Temple and Lehmann bounds for a sum of two powers in the p wave

In the continuum in three dimensions, H = −∇² + V(r) (ħ = 1, mass ½), with V(r) = r^(3/2) − 0.2/√r. Bound the lowest level E with ℓ = 1, using N-term polynomials in r times r² e^(−1.5r) or in r² times r² e^(−0.35r²) as reduced radial functions. Errors are relative to the kinetic energy.

Bounds are rounded outwards (lower ones down, upper ones up), and Temple's parameter ρ is rounded down. Errors and the gap come from the printed numbers.

Temple's bound, E ≥ ⟨H⟩ − σ²/(ρ − ⟨H⟩) with σ² = ⟨H²⟩ − ⟨H⟩², follows from (H − E)(H − ρ) ≥ 0. It needs a ρ above ⟨H⟩ and no higher than the rest of this sector's spectrum. Interval arithmetic shows V + 2/r² ≥ 21.6379 + 0.05187261/sinh²(0.17r) − 21.217224 sech²(0.17r). That Pöschl–Teller potential, a constant plus α²s(s − 1)/sinh²(αr) − α²b(b + 1) sech²(αr) with α = 0.17, s = 1.93 and b = 26.6, adds −α²(b − s − 2n)² to that constant for n nodes. It therefore has its second level at 21.6379 − (0.17·22.67)² ≈ 6.785, so take ρ = 6.7. For reference, node counting gives 4.09254316 < E < 4.09254317, with a kinetic energy near 1.84. The tables give the N-term Ritz upper bound, that state's variance and Temple bound, and Lehmann's lower bound. Brackets give errors from the middle of the node count's interval.

For u = r² e^(−1.5r), Hu/u = 6/r − 0.2/√r − 2.25 + r^(3/2). ⟨1/r⟩ = 3/4 = 0.75, ⟨1/√r⟩ = 35√3 √π/128 ≈ 0.839448 and ⟨r^(3/2)⟩ = 385√3 √π/512 ≈ 2.30848, so ⟨H⟩ ≈ 4.39059. The square is 36/r² − 2.4/r^(3/2) − 26.96/r + 0.9/√r + 5.0625 + 12√r − 0.4r − 4.5r^(3/2) + r³, so ⟨H²⟩ ≈ 27.0000 − 1.7269 − 20.2200 + 0.7555 + 5.0625 + 15.1101 − 0.6667 − 10.3882 + 7.7778 ≈ 22.704 and σ² ≈ 3.427. Temple subtracts 3.427/2.309 ≈ 1.484.
With u normalized and ru added, the matrices of 1, H and H² are S ≈ [[1, 1.66667], [1.66667, 3.33333]], H ≈ [[4.39059, 6.99987], [6.99987, 15.5426]] and G ≈ [[22.7041, 29.6583], [29.6583, 79.7342]]. From the unrounded entries, Ritz's equation is λ² − 12.3209λ + 34.6371 ≈ 0. Lehmann's bound, the best Temple bound in the span, is the root below ρ of det(G − ρH − λ(H − ρS)), here λ² − 24.8530λ + 79.4559 ≈ 0.
N | Ritz | its σ² | its Temple bound | Lehmann
1 | 4.40 (17%) | 3.43 | 2.90 (65%) | 2.90 (65%)
2 | 4.34 (13%) | 2.08 | 3.45 (35%) | 3.76 (18%)
3 | 4.1236 (1.7%) | 0.327 | 3.996 (5.2%) | 4.037 (3.0%)
4 | 4.111 (1.0%) | 0.449 | 3.93 (8.8%) | 4.037 (3.0%)
6 | 4.0939 (0.074%) | 0.0249 | 4.0843 (0.45%) | 4.0882 (0.24%)
8 | 4.09301 (0.025%) | 0.0173 | 4.0863 (0.34%) | 4.0904 (0.12%)
At N = 8 (80 ms), the Ritz state's innermost 1% of probability carries 60% of σ², and its outermost 1% carries 24%.

For u = r² e^(−0.35r²), Hu/u = −0.2/√r + 3.5 + r^(3/2) − 0.49r². ⟨1/√r⟩ ≈ 0.7795956, ⟨r^(3/2)⟩ ≈ 2.505843 and ⟨r²⟩ = 25/7 ≈ 3.571429, so ⟨H⟩ ≈ 4.099924. The square is 0.04/r − 1.4/√r + 12.25 − 0.4r + 7.196r^(3/2) − 3.43r² + r³ − 0.98r^(7/2) + 0.2401r⁴, so ⟨H²⟩ ≈ 0.025175 − 1.091434 + 12.250000 − 0.719291 + 18.032047 − 12.250000 + 7.706692 − 11.401586 + 4.287500 ≈ 16.839103 and σ² ≈ 0.02973. Temple subtracts 0.02973/2.600 ≈ 0.01143.
Adding r²u gives S ≈ [[1, 3.57143], [3.57143, 17.8571]], H ≈ [[4.09992, 14.8831], [14.8831, 88.8455]] and G ≈ [[16.8391, 62.7516], [62.7516, 471.521]]. From the unrounded entries, Ritz's equation is λ² − 10.92711λ + 27.97960 ≈ 0. Lehmann's is λ² − 11.23433λ + 29.21585 ≈ 0.
N | Ritz | its σ² | its Temple bound | Lehmann
1 | 4.09993 (0.40%) | 0.02973 | 4.0884 (0.23%) | 4.0884 (0.23%)
2 | 4.09578 (0.18%) | 0.0190 | 4.0884 (0.23%) | 4.0885 (0.22%)
3 | 4.09295 (0.022%) | 0.00382 | 4.0914 (0.062%) | 4.09161 (0.051%)
4 | 4.092663 (0.0065%) | 0.00151 | 4.09208 (0.025%) | 4.09209 (0.025%)
6 | 4.092561 (0.00097%) | 0.000342 | 4.09242 (0.0067%) | 4.09243 (0.0062%)
8 | 4.0925478 (0.00025%) | 0.000127 | 4.092499 (0.0024%) | 4.092499 (0.0024%)
At N = 8 (0.1 s), the Ritz state's innermost 1% of probability carries 53% of σ², and its outermost 1% carries 11%. The node count's ρ = 6.82 would take Lehmann's bound to 4.092503 (0.0022%).

With ρ = 6.7, the tables give at best 4.092499 ≤ E ≤ 4.0925478, a gap of 0.0027%.